The best order of 7 unequal line charges on a ring

7 classical particles move on a circle of radius 1: 3 of kind A (charge q = 1), 3 of kind B (charge q = 2) and 1 of kind C (charge q = 4). A pair at chord distance r adds −qq′ ln r. Find the order in the ground state, and enclose its energy E₀.

Bounds, including the cost of other orders, are rounded outwards (lower ones down, upper ones up), and the closest rival's energy down and its slack up. Percentages come from the printed bounds.

Clusters first. Each pair is best off diametrically opposite, which gives AA 3 × (−0.6931), AB 9 × (−1.3863), AC 3 × (−2.7726), BB 3 × (−2.7726), BC 3 × (−5.5452). So E₀ ≥ −47.83. The sum of a triple's three such pair energies has the minimum (certified as below) AAA −1.648 (×1), AAB −2.807 (×9), AAC −5.306 (×3), ABB −4.499 (×9), ABC −8.163 (×9), BBB −6.592 (×1), BBC −11.229 (×3). Each pair lies in 5 triples, and dividing the total by 5 gives E₀ ≥ −39.42. The 35 clusters of 4, divided by 10, give −34.01. The 21 clusters of 5, divided by 10, give −30.13.

In a fixed cyclic order a pair's angle θ stays between 0 and 2π, and with r = 2 sin(θ/2) its energy has a second derivative of at least (1/4)qq′. Under shifts δ with Σqδ = 0, the pairs' Taylor terms ½ × (1/4)qq′(δ − δ′)² add up to (13/8)Σqδ², as Σq = 13. So trial angles with net torques G (per radian) bound their whole order by E ≥ E_trial − Σ (2/13)G²/q. Take ABABBAC at 0, 44.2, 87.3, 130.3, 186, 230.5, 295.3 degrees. For each later particle, a row gives the distance, the pair energy and the torque on that particle, each calculated from the angles.
A₁ | 0.7524, 0.5688454, 2.4627 | 1.3805, −0.3224475, 0.52414 | 1.8148, −1.191975, 0.46312 | 1.9973, −1.3835516, −0.05241 | 1.8089, −0.5927246, −0.23582 | 1.0702, −0.2713058, −3.15758
B₂ | 0.7346, 0.6167873, 2.53217 | 1.3653, −1.2454166, 2.14099 | 1.8899, −2.5460911, 0.69256 | 1.997, −1.3832703, −0.05503 | 1.6272, −3.8949691, −2.85844
A₃ | 0.733, 0.6212125, 2.53865 | 1.5174, −0.8340049, 0.85862 | 1.8978, −0.64067, 0.16633 | 1.9406, −2.6519712, −0.49866
B₄ | 0.9343, 0.2717588, 3.78533 | 1.5343, −0.856188, 0.83613 | 1.9829, −5.4764419, 0.52661
B₅ | 0.7573, 0.5559989, 2.44433 | 1.6313, −3.9148512, 2.8374
A₆ | 1.0717, −0.2768115, 3.1515
particle | G | slack
A₁ | −0.00415 | 2.6×10⁻⁶
B₂ | 0.01045 | 8.4×10⁻⁶
A₃ | −0.00863 | 1.1×10⁻⁵
B₄ | −0.00531 | 2.2×10⁻⁶
B₅ | 0.00237 | 4.3×10⁻⁷
A₆ | 0.00444 | 3.0×10⁻⁶
C₇ | 0.00083 | 2.6×10⁻⁸
The rows' pair energies sum to −3.1931591 − 8.4529598 − 3.5054336 − 6.0608711 − 3.3588523 − 0.2768115. The minimum for ABABBAC is therefore in [−24.848116, −24.848087].

trial for ABABBAC | lower | upper | gap/(Σ_pairs qq′)
equal spacing | −25.8 | −24.1 | 2.5%
equilibrium rounded to 5° | −24.879 | −24.836 | 0.062%
equilibrium rounded to 1° | −24.8496 | −24.8473 | 0.0033%
equilibrium rounded to 0.1° | −24.848116 | −24.848087 | 4.2×10⁻⁵%
Here Σ_pairs qq′ = 69. Measured from the final upper bound, the cluster bounds leave 33%, 21%, 13% and 7.7%.

The closest rival, AABBBAC, taken at 0, 32, 75, 130.7, 186.8, 231.3, 296.1, has the torques 0.0006, 0.0119, −0.0079, 0.0067, −0.01, 0.0078, −0.0091, so it can't go below its energy less its slack, −24.84442 − 0.00006 = −24.84448. Certifying all 10 orders (up to rotation and reflection) at their equilibria, in interval arithmetic, took 0.02 s.
rank | order | spacings, each to the nearest degree | E, at least
1 | ABABBAC | 44, 43, 43, 56, 45, 65, 65 | −24.848097
2 | AABBBAC | 32, 43, 56, 56, 45, 65, 64 | −24.84443
3 | ABABABC | 44, 43, 43, 43, 44, 79, 65 | −24.8228
4 | AABBABC | 32, 43, 55, 43, 44, 79, 64 | −24.8205
5 | AABABBC | 32, 43, 43, 43, 57, 79, 64 | −24.8150
6 | AABBACB | 31, 42, 56, 45, 65, 78, 43 | −24.8113
7 | AABACBB | 31, 42, 44, 65, 79, 57, 42 | −24.8058
8 | AAABBBC | 31, 31, 42, 56, 57, 79, 64 | −24.8018
9 | AABABCB | 31, 42, 43, 44, 79, 79, 43 | −24.7852
10 | AAABBCB | 30, 30, 42, 56, 79, 79, 43 | −24.7651
The first equilibrium's energy is at most −24.848096. So −24.848097 ≤ E₀ ≤ −24.848096, and the ground state is ABABBAC. Any inequivalent order costs at least 0.0036 more, about 0.0052% of Σ_pairs qq′.